Casimir bounds for Fe₆Mn₂ as an 8-site fragment of the body-centred cubic lattice

Sites 1, 2, 3, 5, 7, 8 are Fe³⁺ (s = 5/2); sites 4, 6 are Mn²⁺ (s = 5/2). H = Σ J Sᵢ·Sⱼ over 11 bonds (model values, cm⁻¹):
J = 20 on 1–3, 2–5, 3–5, 3–7, 5–8
J = 10 on 1–4, 2–6, 4–5, 4–7, 6–8
J = 1 on 4–6
Bound E₀, the lowest of its 1,679,616 energies, by splitting H into solvable pieces.

Bounds are rounded outwards (lower ones down, upper ones up). Gaps, the slack and its shares come from the printed numbers.

If H is a sum of pieces, E₀ is at least the sum of their lowest eigenvalues. S(A) sums the spins on the sites A, so S(A)² = Σ s(s+1) + 2Σ Sᵢ·Sⱼ. Two such spins of sizes a and b, coupled to c (written a ⊗ b → c), have S(A)·S(B) = [c(c+1) − a(a+1) − b(b+1)]/2. Images are under the 4 symmetries generated by (2 8) and (1 7).

Minimizing each bond, E₀ ≥ −5×20×(5/2)×(5/2 + 1) − 5×10×(5/2)×(5/2 + 1) − (5/2)×(5/2 + 1) = −1321.25. That would need S₄·S(1,5,6,7) = −4×8.75 = −35, below its minimum −27.5.

A star is a site with some of its neighbours. A linear program shares the couplings among stars:
  20 S₃·S(1,5,7) ≥ −20×(5/2)×(15/2 + 1) = −425
  S₄·S(1,6,7) ≥ −(5/2)×(15/2 + 1) = −21.25
  10 S₅·S(2,4,8) ≥ −10×(5/2)×(15/2 + 1) = −212.5
  10 S₂·S(5,6) ≥ −10×(5/2)×(5 + 1) = −150; likewise S₈·S(5,6)
  9 S₄·S(1,7) ≥ −9×(5/2)×(5 + 1) = −135
Pairs in several pieces get their full J: 9 + 1 = 10 on 1–4; 2×10 = 20 on 2–5 (and pairs equivalent by symmetry). So E₀ ≥ −425 − 21.25 − 212.5 − 2×150 − 135 = −1093.75. Bicliques such as S(3,4)·S(1,5,7) gain nothing.

Any state's mean energy bounds E₀ from above. A collinear state with 2, 3, 4, 8 down satisfies every bond and gives −5×125 − 5×62.5 − 6.25 = −943.75. In a coupled state Sᵢ acts as gᵢS(A) (projection theorem), with g = 1 at first. Joining A to B adds the energy K times the product S(A)·S(B), where K = Σ J gᵢgⱼ over the bonds between them:
  Align S(1,5,7) to 15/2: g = 1/3.
  Align S(2,4,8) to 15/2: g = 1/3.
  S(2,4,8) with S₆, 15/2 ⊗ 5/2 → 5: product (30 − 63.75 − 8.75)/2 = −21.25, K = 2×10×(1/3) + 1×(1/3) = 7, energy −148.75; g scales by (63.75 − 21.25)/30 = 17/12 and −5/12.
  S(2,4,6,8) with S₃, 5 ⊗ 5/2 → 15/2: product (63.75 − 30 − 8.75)/2 = 12.5, K = 0, energy 0; g scales by (30 + 12.5)/63.75 = 2/3 and 1/3.
  S(1,5,7) with S(2,3,4,6,8), 15/2 ⊗ 15/2 → 0: product (0 − 63.75 − 63.75)/2 = −63.75, K = 3×20×(1/3)×(1/3) + 3×10×(17/54)×(1/3) + 2×20×(17/54)×(1/3) = 1135/81, energy −96475/108.
So E₀ ≤ −148.75 − 96475/108 = −28135/27, with S = 0.

method | certified E₀ | relative gap to −1061.93
11 bonds | ≥ −1321.3 | 24%
+ 34 stars | ≥ −1093.8 | 3.0%
+ 8 bicliques | ≥ −1093.8 | 3.0%
+ mixtures of S(A)², S(B)², S(A)·S(B) (0.1 s) | ≥ −1093.8 | 3.0%
SDP, ⟨O†O⟩ ≥ 0 for O linear in the spins (17 moments, <0.1 s) | ≥ −1321.3 | 24%
SDP, O quadratic (201 moments, 0.1 s) | ≥ −1062.66 | 0.069%
collinear | ≤ −943.7 | 11%
coupled | ≤ −1042.0 | 1.9%
matrix-product state (27 multiplets kept, S = 0, 0.7 s) | ≤ −1061.93 | 0

Uncertified ⟨Sᵢ·Sⱼ⟩, averaged over images, in the matrix-product state (coupled state in brackets): −7.23 (−7.08) on 1–3, −7.22 (−6.69) on 1–4, −7.05 (−6.69) on 2–5, −7.37 (−7.08) on 2–6, −6.48 (−7.08) on 3–5, −6.34 (−6.69) on 4–5, −5.88 (−7.08) on 4–6. The last split's slack, −1061.93 + 1093.75 = 31.82, divides among its pieces by how far their means in that state (from unrounded correlations) exceed their minima:
piece | mean | minimum | share with images
10 S₂·S(5,6) | −144.16 | −150 | 37%
10 S₅·S(2,4,8) | −204.3 | −212.5 | 26%
20 S₃·S(1,5,7) | −419.0 | −425 | 19%
9 S₄·S(1,7) | −130.0 | −135 | 16%
S₄·S(1,6,7) | −20.33 | −21.25 | 3%
Rounding makes the shares total 101%.